Free energy of the Blume–Capel model on a three-dimensional net with coordination 3, 7 and 8

The infinite net has sites A, B and C in each cell (x,y,z). The bonds are A–A(0,1,0), A–A(0,0,1), A–B, A–B(0,−1,0), A–C, A–C(0,−1,0), B–C(−1,0,0), C–C(0,1,0), C–C(0,0,1) and their translates, where a bare letter means cell 0. Each site has a spin σ = +1, 0 or −1. The Boltzmann weight has a factor (5/4)^(σᵢσⱼ) for each bond and 2^(σᵢ²) for each site. Z sums these weights on a box of N sites with free boundaries. Bound p = lim (ln Z)/N, which is −βf per site.

Bounds are rounded outwards (lower ones down, upper ones up). Gaps and percentages come from the printed numbers.

Give the states +, 0, − independent probabilities (16/21, 1/7, 2/21) on A; (9/16, 3/16, 1/4) on B; (19/26, 2/13, 3/26) on C. By Gibbs–Bogoliubov, p is at least any state's entropy plus its mean log weight, here 0.8199 + 1.0253 ln(5/4) + 0.8386 ln 2, so p ≥ 1.6299.

Order the sites by z, then y, then x, then letter, and write the weight as a product of one factor W per site, which depends on that site and on a few earlier ones, its shield. Summing over the last site turns its W into a number R(shield), and so on backwards, so each site multiplies Z by between min R and max R. Moving a positive factor from some sites in one W to their translates in another leaves p unchanged, and can make R more even. Each site is numbered 0, and its shield 1, 2, … is the first k of its list, but always includes those before the semicolon, with which it interacts.
A: C(0,−1,0), B(0,−1,0), A(0,−1,0), A(0,0,−1); A(0,1,−1), C(0,0,−1), C(−1,0,0)
B: A, C(−1,0,0); A(0,1,−1), A(0,2,−1), C(0,1,−1), C(0,−1,0), C(0,0,−1)
C: A, C(0,−1,0), C(0,0,−1); C(0,1,−1), A(0,1,−1), B, A(0,2,−1)
Shield states are listed up to reversing all spins.

With nothing moved, only the sites that interact with site 0 matter.
A: W = (5/4)^(σ₀σ₁ + σ₀σ₂ + σ₀σ₃ + σ₀σ₄) · 2^(σ₀²). The 41 sums run from R(++−−) = 2×2.000 + 1 = 5.000 to R(++++) = 4.883 + 1 + 0.819 = 6.702.
B: W = (5/4)^(σ₀σ₁ + σ₀σ₂) · 2^(σ₀²), so R(++) = 25/8 + 1 + 32/25 = 1081/200, R(+0) = R(0+) = 5/2 + 1 + 8/5 = 51/10, R(+−) = R(00) = 2×2 + 1 = 5.
C: W = (5/4)^(σ₀σ₁ + σ₀σ₂ + σ₀σ₃) · 2^(σ₀²), so R(+++) = 3.906 + 1 + 1.024 = 5.930, R(++0) = R(+0+) = R(0++) = 3.125 + 1 + 1.280 = 5.405, R(+0−) = R(+−0) = R(0+−) = R(000) = 2×2.000 + 1 = 5.000, and otherwise R = 5.100.
Hence, rounding outwards, 5.000 × 5 × 5.000 ≤ e^(3p) ≤ 6.703 × 1081/200 × 5.931, and 1.609 ≤ p ≤ 1.791.

At k = 3, move factors from 2,3 of A to 0,1 of B; 2,4 of A to 0,3 of B and 1,3 of A to 0,1 of C.
A: W = (5/4)^(σ₀σ₁ + σ₀σ₂ + σ₀σ₃ + σ₀σ₄) · 2^(σ₀²) · (13/14)^(σ₂σ₃) · (24/25)^(σ₁σ₃ + σ₂σ₄). The 41 sums run from R(+0+−) = 2.400 + 0.960 + 1.536 = 4.896 to R(++−−) = 2×2.337 + 1.169 = 5.843.
B: W = (5/4)^(σ₀σ₁ + σ₀σ₂) · 2^(σ₀²) · (14/13)^(σ₀σ₁) · (25/24)^(σ₀σ₃), so R(+++) = 3.506 + 1 + 1.141 = 5.647, R(++0) = 5.554, R(++−) = 5.469, R(+0+) = 5.231, R(+00) = 5.178, R(+0−) = 5.132, R(+−+) = 5.026, R(+−0) = 5.011, R(+−−) = 5.002, R(0++) = 5.140, R(0+0) = 5.100, R(0+−) = 5.067, R(00+) = 5.003, R(000) = 2×2.000 + 1 = 5.000.
C: W = (5/4)^(σ₀σ₁ + σ₀σ₂ + σ₀σ₃) · 2^(σ₀²) · (25/24)^(σ₀σ₁), so R(+++) = 4.069 + 1 + 0.983 = 6.052, R(++0) = R(+0+) = 5.484, R(++−) = R(+00) = R(+−+) = 5.140, R(+0−) = R(+−0) = 5.003, R(+−−) = 5.067, R(0++) = 5.405, R(0+0) = R(00+) = 5.100, R(0+−) = R(000) = 2×2.000 + 1 = 5.000.
Hence, rounding outwards, 4.896 × 5.000 × 5.000 ≤ e^(3p) ≤ 5.843 × 5.647 × 6.053, and 1.602 ≤ p ≤ 1.766.

Next, arbitrary moved factors are optimized for each side separately, the lower one by a local search. The upper bound is then the Markov entropy decomposition, which replaces the entropy per site by that of a site given its shield. Gaps are relative to Δ = p − 1.5607, the gain over uniformly random states, which is 0.110 at the midpoint of the best bounds.
k | shield states | p ≥ | p ≤ | gap/Δ | time
2 | 60 | 1.640 | 1.735 | 86% | 0.2 s
3 | 69 | 1.641 | 1.727 | 78% | 0.2 s
4 | 123 | 1.643 | 1.723 | 73% | 0.3 s
5 | 366 | 1.645 | 1.712 | 61% | 0.6 s
6 | 1,095 | 1.652 | 1.697 | 41% | 5 s
7 | 3,282 | 1.654 | 1.687 | 30% | 10 s

Adding C(0,0,−1) for A, C(0,−1,0) for B and B for C at k = 6 divides the gap by 1.5, while adding A(0,2,−1) for B and C(0,1,−1) for C at k = 4 removes 7.0% of it. The Bethe approximation, 1.6582, is not excluded by the bounds. At k = 5, the upper bound is 1.791 with nothing moved, 1.762 with one-site factors, 1.713 with pairs and 1.712 with triples, as with all factors.

The local distribution that attains the k = 7 upper bound has, uncertified, ⟨σᵢσⱼ⟩ = 0.310 and ⟨σᵢ²⟩ = 0.837, against 0.342 and 0.839 in the product state. With the weight 2^(σᵢ²) changed to w^(σᵢ²), w = 4/3 gives p ≤ 1.361 and w = 3 gives p ≤ 2.037. As p is convex in ln w, with slope ⟨σᵢ²⟩, chords to p ≥ 1.654 prove 0.72 ≤ ⟨σᵢ²⟩ ≤ 0.95, averaged over sites.